Gap at charge neutrality in the continuum model of graphene twisted by 2°, with a sublattice mass

Write wave vectors in the basis of two unit moiré reciprocal vectors, the second 60° anticlockwise of the first, so that G has integer entries and K = (1/3, 1/3). In one valley and in meV, layer 1 has 600 σ·p + 15 σz with p = k + G + K, and layer 2 has 600 σ·p + 30 σz with p = k + G − K. Tunnelling from 2 to 1 is T = Σ (70 + 120 σ·n) exp(iq·r), over q = (−1/3, −1/3), (2/3, −1/3), (−1/3, 2/3), where n is q's direction turned anticlockwise by 90°. Number the bands in order as …, −1, 1, …, continuing from the bare cones. Bound Δ = min E₁(k) − max E₋₁(k).

Bounds, including those on ‖W‖ and |k| below, are rounded outwards (lower ones down, upper ones up). Percentages and bounds on Δ come from the printed numbers.

T is 70 times one sum of three phases on its diagonal, and 120 times two others off it, and the three sums' squared sizes add up to 9. So W, which is all of H but the kinetic term, has ‖W‖ ≤ 3√(70² + 120²) + 30 ≤ 447.

H has no lowest level, so a truncated matrix A gives no bound by itself. In the window |E| < 150, and for |k| ≤ 0.578, an omitted wave keeps a margin d = 600(|G ± K| − 0.578) − 447 − 150. If every d is positive, the omitted block of H − E has an inverse between ±1/d, even while W is being switched on. So by the Schur complement, with N states kept, bands −1 and 1 lie between levels N/2 and N/2 + 1 of A − R and the same levels of A + R, where R = Σ W|p⟩⟨p|W/d over the omitted states. A bound counts only if it falls inside the window. Where a coarse search puts the edges:

states | least d | E₋₁ at K′, in A | certified | E₁ at K′, in A | certified
24 | 600(√(7/3) − 0.578) − 597 ≈ −27 | −14.53 | no bound | 14.53 | no bound
48 | 600(√(13/3) − 0.578) − 597 ≈ 305 | −14.30 | [−16.4, −12.3] | 14.30 | [12.3, 16.4]
108 | 600(√(25/3) − 0.578) − 597 ≈ 788 | −14.292 | [−14.294, −14.290] | 14.292 | [14.290, 14.294]

In A, E₋₁ is too low with 24 or 48 states, and E₁ is too high with 24 or 48 states. Threefold rotations leave 1/3 of the zone, a polygon with corners Γ = (0, 0), M′ = (1/2, −1/2), M = (0, 1/2), K′ = (2/3, −1/3) and K = (1/3, 1/3).

k | bare cones | E₋₁ | E₁
Γ | −346, 346 | [−122.9, −122.8] | [122.8, 122.9]
M′ | −173, 173 | [−53.9, −53.8] | [53.8, 53.9]
K | 0, 0 | [−21.4, −21.3] | [21.3, 21.4]
K′ | 0, 0 | [−14.3, −14.2] | [14.2, 14.3]

A is affine in k. On a triangle, the top Ritz value of A + R in the centre's states up to band −1 is convex, and so greatest at a corner. Six triangles give E₋₁ ≤ 14.6:

corners | top Ritz value there
Γ, M, K | −50.9, −26.3, 10.2
Γ, (1/3, −1/6), (1/6, 1/6) | −110.3, −52.6, −53.4
Γ, M′, K′ | −51.4, −25.8, 14.0
(1/6, 1/6), (1/3, −1/6), K | −61.0, −35.9, 14.6
(1/3, −1/6), (1/2, 0), K | −34.3, −49.2, 13.3
(1/3, −1/6), K′, (1/2, 0) | −49.0, 4.8, −41.6

For E₁, add to A − R a large multiple of the projector on the centre's states up to band −1. By its rank, the least eigenvalue is still at most the level that bounds E₁. That is concave, and so least at a corner. Six triangles give E₁ ≥ −18.5:

corners | least eigenvalue there
Γ, M, K | 68.4, 35.6, −14.9
Γ, (1/3, −1/6), (1/6, 1/6) | 106.6, 52.7, 53.5
Γ, M′, K′ | 69.5, 35.0, −18.5
(1/6, 1/6), (1/3, −1/6), K | 58.6, 33.7, −10.4
(1/3, −1/6), (1/2, 0), K | 25.1, 47.9, −8.8
(1/3, −1/6), K′, (1/2, 0) | 42.2, −2.9, 38.9

Conversely, E₋₁ ≥ −14.2933 at K′ and E₁ ≤ 14.2933 there too, so Δ ≤ 28.5866. The slack is the distance to that, as a share of its size. Now bisect the worst cell repeatedly, each half keeping its parent's bound if that is better.

triangles | max E₋₁ ≤ | min E₁ ≥ | Δ ≥ | slack | time
6 + 6 | 14.6 | −18.5 | −33.1 | 216% | 0.2 s
24 + 24 | −5.4 | 6.0 | 11.4 | 60% | 1.0 s
100 + 100 | −14.2908 | 14.2908 | 28.5816 | 0.017% | 4.5 s

So 28.5816 ≤ Δ ≤ 28.5866 meV. Discarding the cells whose bounds rule them out puts the maximum within 0.0046 of K′ and the minimum within 0.0046 of K′, up to symmetry.